Temple and Schur bounds for Cr₄ as a cubane

All 4 sites are Cr³⁺ (s = 3/2). H = Σ J Sᵢ·Sⱼ over 6 bonds (model values, cm⁻¹):
J = 8 on 3–4
J = 7 on 2–4
J = 6 on 1–2, 1–3, 1–4, 2–3
Bound E(S), the lowest energy of total spin S, and find the ground state's spin.

Bounds are rounded outwards (lower ones down, upper ones up), and the squared elements w and the terms of Schur's sum are rounded up. Errors and differences come from the printed numbers.

With S(…) summing spins, H is H₀ = 8 S₃·S₄ + 6 S₁·S(3,4) + 6 S(1,3,4)·S₂ plus V = S₂·S₄. If S(3,4) and S(1,3,4) have spins a and b, H₀ has Kambe's levels ε = a(a+1) + 3 S(S+1) − 52.5. Also S₂·S₄ ≥ −(3/2)×(3/2 + 1) = −3.75.

By Weyl, a sector's nth level is at least its nth ε − 3.75; ρ is this bound for n = 2. Its first Kambe state has ⟨H⟩ = η ≥ E, where each bond of V adds J × projection factors × the dot product of the groups it joins. V's squared elements w to other states follow from 6j symbols, and only nonzero ones are listed. Temple gives E ≥ η − Σw/(ρ − η) if η < ρ. The Schur complement gives E ≥ L if L < ρ and Σ w/(ε − 3.75 − L) ≤ η − L.

S = 0, 4 multiplets: (a, b) = (0, 3/2) at ε = −52.5, (1, 3/2) at −50.5, (2, 3/2) at −46.5, (3, 3/2) at −40.5.
  η = −52.5 + 0 = −52.5, and ρ = −54.25.
  To (1, 3/2) at −50.5: w = 75/16 = 4.6875
  Temple fails, as η ≥ ρ.
  Schur: L = −55.72 works, as 4.6875/1.47 ≤ 3.189 ≤ 3.22.

S = 1, 9 multiplets: (a, b) = (0, 3/2) at ε = −46.5, (1, 1/2) at −44.5, (1, 3/2) at −44.5, (1, 5/2) at −44.5, …
  η = −46.5 + 0 = −46.5, and ρ = −48.25.
  To (1, 1/2) at −44.5: w < 1.042
  To (1, 3/2) at −44.5: w < 2.521
  To (1, 5/2) at −44.5: w = 9/8 = 1.125
  Temple fails, as η ≥ ρ.
  Schur: L = −49.72 works, as 1.042/1.47 + 2.521/1.47 + 1.125/1.47 ≤ 0.709 + 1.715 + 0.766 = 3.19 ≤ 3.22.

Diagonalization certifies −54.18119 ≤ E(0) ≤ −54.18118. Errors from that upper end, relative to η − E ≈ −52.5 + 54.18118 = 1.68118, with Schur and Ritz keeping the lowest Kambe states exactly:
  Weyl: ≥ −56.25 (123%)
  1 state: ≥ −55.72 (92%), ≤ −52.5 (100%)
  2 states: ≥ −54.261 (4.7%), ≤ −54.04 (8.4%)
  3 states: ≥ −54.18132 (<0.01%), ≤ −54.1794 (0.11%)
Second-order perturbation theory, −52.5 − 4.6875/2 ≈ −54.84, is too low by 39% of η − E.

For other spins Weyl gives E(2) ≥ −38.25 from (0, 3/2), E(3) ≥ −20.25 from (0, 3/2), E(4) ≥ 5.75 from (1, 5/2), and no less for the rest. So S = 0 is lowest, by between −49.72 + 54.18118 = 4.46118 and −46.5 + 54.18119 = 7.68119 cm⁻¹.